Ground state of 25 particles with the logarithmic repulsion −ln r on an open cylinder

25 identical classical particles lie on the cylinder ρ = 1, 0 ≤ z ≤ 4 (ρ is the distance from the z axis). Each of the 300 pairs adds v = −ln r, with r the straight-line distance. Enclose the lowest energy E₀ over all configurations.

Bounds, including the cost of any other n, are rounded outwards (lower ones down, upper ones up). Gaps come from the printed bounds, and shares of the gap are rounded so that they add up.

The tangent in r² at r = 3.23 gives v ≥ −0.67249 − 0.047926r² (rounded outwards). All points lie in a ball of squared radius 5, so Σ_pairs r² ≤ 3125, and E₀ ≥ −351.6. A regular 25-gon at ρ = 1 has the distances 0.251, 0.497, 0.736, 0.964, 1.176, 1.369, 1.541, 1.689, 1.81, 1.902, 1.965, 1.996. Unrounded, they give v = 1.38, 0.698, 0.306, 0.0372, −0.162, −0.314, −0.432, −0.524, −0.593, −0.643, −0.675, −0.691, so E₀ ≤ −40.

The best of 600 numerical descents (point group C1), with its particles grouped by place on the meridian, and with distances and energies from the unrounded positions:
particles | ρ | z | azimuths φ (°) | nearest r | Σv within
11 | 1 | 0 | 0 33 65 98 131 164 196 229 262 294 327 | 0.563 | −13.1884
3 | 1 | 2 | 99 219 339 | 1.732 | −1.6479
11 | 1 | 4 | 14 47 79 112 145 177 210 243 276 308 341 | 0.563 | −13.1884
Pairs between rows add −29.0854 (1 with 2), −174.6799 (1 with 3), −29.0854 (2 with 3). The total, verified and rounded up, gives E₀ ≤ −260.875.

Let K(x, x′) = Σ_m K_m(s, s′) cos m(φ − φ′), s being the place on the meridian. If each K_m is a positive semidefinite form in a few functions of s, then Σ_ij K, with i = j included, is a sum of squares. Subtracting it and sharing the one-body terms among the pairs gives E₀ ≥ 300 min [v − 2K(x, x′) + W(x) + W(x′)] with W = −K(x, x)/24. With functions adapted to the trial configuration above, a semidefinite program picks K at sampled positions, and the minimum is then bounded rigorously on small cells that cover all positions. Its dual, the relaxed optimum, is a pair distribution that no configuration need have. The table gives its (uncertified) particle count and mean z in zones cut midway between the rows above. Gaps are relative to 25a|v′(a)| = 25.0, with a = 0.562 the median nearest distance.
functions for m = 0, 1, … | relaxed optimum | lower bound | gap | seconds
5 3 2 | 10.96 at ≈0, 3.1 at 2.01, 10.94 at 4 | −275.2 | 57% | 6.6
6 5 4 2 | 11 at 0.02, 3 at 2, 11 at 3.98 | −267.24 | 25% | 6.8
8 7 6 6 4 2 | 10.99 at ≈0, 3.03 at 2, 10.98 at 4 | −262.14 | 5.1% | 9.9
11 10 9 9 8 7 5 3 | 10.93 at ≈0, 3.14 at 2, 10.93 at 4 | −261.027 | 0.61% | 12
13 12 11 11 10 9 7 6 3 | 10.9 at ≈0, 3.2 at 2, 10.9 at 4 | −260.927 | 0.21% | 15

A harmonic costs nothing on a thin ring where its own sum vanishes. On the trial's first row of 11, the unrounded angles give Σ_ij cos m(φ − φ′) = 0, 0, 0.0004, 0, 8×10⁻⁸, 4×10⁻⁸, 0, 0.003 for m = 1 to 8. Of the best kernel's gap of 0.052 (with shares from unrounded values), 26% is the trial's Σ_ij K, led by m = 0 (26%). Passing from sampled positions to whole cells loses 10%, and the rest is pairs above the minimum.

The number n of particles with 1 < z < 3 is 3 in the trial and 3.2 in the best kernel's relaxed optimum. Once n is fixed, pairs with two, one or no particles there can have separate minima. For n = 3 a new kernel gives 3 × (−0.9754728) + 66 × (−0.8682103) + 231 × (−0.8687561) ≥ −260.911. One more kernel is made for n = 0 to 2 together and one for n = 4 to 25 together (53 s in all), and each n takes the best bound from any kernel, the earlier ones included:
n | E, at least
0 | −260.020
1 | −260.150
2 | −260.603
3 | −260.911
4 | −260.681
5 | −260.123
6 to 25 | −259.560
Every ground state thus has n = 3, and any other n costs at least 0.19 more. In all, −260.911 ≤ E₀ ≤ −260.875, a gap of 0.14% against the tangent's 363%.